The electric field gradient at O1 in nitric acid from density matrices under an energy cap

Nitric acid, HNO₃, has the SMILES O[N+](=O)[O-], whose order numbers its heavy atoms. It is held planar, with these (y, z) in Å: O1 (−0.85, −0.58), N2 (0.15, 0.42), O3 (1.30, 0.02), O4 (−0.28, 1.54), H on O1 (−0.32, −1.40). Ĥ is the Coulomb Hamiltonian of 8 electrons (24 more are frozen) in 8 orbitals: 2a″² 12a′² 13a′² 3a″² of Hartree–Fock (RHF) in cc-pVDZ, and the lowest 4 of the 5 virtual combinations closest to the STO-3G space. Its rounded integrals define a finite-basis problem, not the continuum one. Energies are in mEh, with totals counted from E(RHF) = −279.466 Eh. The Fock levels are 2a″ −581 (81% on O1), 12a′ −542 (56% on O4), 13a′ −526 (63% on O3), 3a″ −492 (52% on O3), 4a″ 127 (47% on N2), 14a′ 334, 15a′ 471 (63% on H) and 16a′ 601 (47% on N2). Percentages are uncertified weights of orbitals on atoms (all H together) and, below, of vectors in excitations i → a of the RHF determinant (only the largest are listed).

ψ is the lowest of 900 ¹A′ states (in Cs), and A is the electric field gradient at O1, Σq(3x² − r²)/r⁵ over all other charges q, about that nucleus (in a.u.). Operators are projected on these states. Enclose ⟨A⟩ in ψ by semidefinite programs over the 583 elements of the one- and two-electron density matrices, given the electron number N, the spin S and an upper bound U on the energy. Bounds are rounded outwards. Widths are taken from the printed bounds; other table entries, intermediate steps and diagnostics use unrounded values.

The one-electron matrix of A has the rounded eigenvalues −3.11, 0.01 (×2), 0.02 (×2), 0.03, 1.09, 1.98, and the nuclei and frozen electrons add 2.38. Filling the unrounded ones from either end with 4 pairs gives A₋ = −3.8 ≤ A ≤ A₊ = 8.7. Shell by shell, RHF gives 2.380 (nuclei and frozen electrons) − 2×2.869 (2a″) + 2×0.400 (12a′) + 2×0.146 (13a′) + 2×0.011 (3a″) ≈ −2.24. Every state has ⟨O†O⟩ ≥ 0 for O ~ aa (D), a†a† (Q) and a†a (G), and ⟨O†O + OO†⟩ ≥ 0 for aaa (T1) and a†aa (T2). For O ~ a†a that keep its spin and spatial symmetry, the eigenstate ψ also obeys 13 Brillouin equations ⟨[Ĥ, O]⟩ = 0 (B) and, being the lowest, stability, ⟨[O†, [Ĥ, O]]⟩ ≥ 0 (St). So ⟨A⟩ lies between the extremes of A over all density matrices that pass these tests and have ⟨Ĥ⟩ ≤ U; no gap is needed. With U = −52.03, from full CI, verified dual solutions give these intervals, whose widths are in units of 0.118, the distance from RHF's −2.243 to the uncertified true −2.125:
conditions | largest block | seconds | energy ≥ | ⟨A⟩ | width
D and occupations ≤ 2 | 21 | 0.46 | −3427 | [−3.8, 8.7] | 110
DQ | 21 | 0.55 | −686 | [−3.3, 4.9] | 69
DQG | 34 | 1.6 | −56.7 | [−2.46, −1.65] | 6.9
DQG + B | 34 | 1.6 | −56.7 | [−2.29, −1.85] | 3.7
DQG + T1 + T2 | 260 | 73 | −52.32 | [−2.22, −2.02] | 1.7
DQG + T1 + T2 + B | 260 | 70 | −52.32 | [−2.18, −2.07] | 0.93

B removes 46% of the DQG width. It cannot raise the energy bound, since the relaxed set is closed under orbital rotations. T1 and T2 take the distance from that bound to U from 4.67 to 0.29, for which a square-root law predicts a width of 0.81×√(0.29/4.67) ≈ 0.20; it is 0.2. Keeping occupations between 0 and 2, DQG + B gives [−2.33, −1.76] without D, [−2.34, −1.62] without Q and [−3.0, 4.8] without G.

On states of this N and S, with the squares O†O sorted by O's spin, the DQG certificates read, with rounded multipliers, A + 2.46 ⪰ 0.0364(U − Ĥ) + squares, whose mean in ψ includes 40% from singlet G, 22% from triplet Q and 20% from singlet Q; and −1.65 − A ⪰ 0.0505(U − Ĥ) + squares, whose mean in ψ includes 38% from singlet G, 26% from triplet Q and 15% from singlet Q. DQG's extreme one-electron density matrices (uncertified) differ most in:
element | of A | at the minimum | in ψ | at the maximum
2a″–4a″ | 0.84 | −0.103 | 0.011 | 0.146
12a′–14a′ | 0.7 | −0.043 | 0.039 | 0.125
13a′–14a′ | 0.25 | −0.020 | 0.010 | 0.034
13a′–15a′ | 0.23 | −0.014 | −0.0004 | 0.017
The minimum has |⟨[Ĥ, O]⟩| = 74 for the rotation of 12a′ into 14a′, and a violated doublet T2 condition, led by a†(3a″) a(3a″) a(4a″). The maximum has |⟨[Ĥ, O]⟩| = 78 for the rotation of 2a″ into 4a″, and a violated doublet T2 condition, led by a†(2a″) a(2a″) a(4a″).

Looser caps give these intervals, beside the extremes over genuine states under the same cap:
cap U | all ¹A′ states (uncertified) | DQG | DQG + B | DQG + B + St
none | – | [−3.8, 8.7] | [−3.7, 8.6] | [−3.6, 8.0]
0 (RHF) | [−3.1, −0.5] | [−3.2, −0.3] | [−2.7, −1.0] | [−2.7, −1.0]
−49.9 (CISD) | [−2.38, −1.84] | [−2.53, −1.55] | [−2.32, −1.80] | [−2.32, −1.80]
−52.03 (full CI) | [−2.135, −2.115] | [−2.46, −1.65] | [−2.29, −1.85] | [−2.29, −1.85]

Under the RHF cap, DQG + B gives a narrower interval than perfect knowledge of which density matrices belong to states would. The RHF value, −2.243, is first excluded by DQG + T1 + T2, and DQG + T1 + T2 + B proves that correlation in this space raises ⟨A⟩ by 0.06 to 0.18 a.u. ⟨A⟩ is negative, as DQG is the first to prove.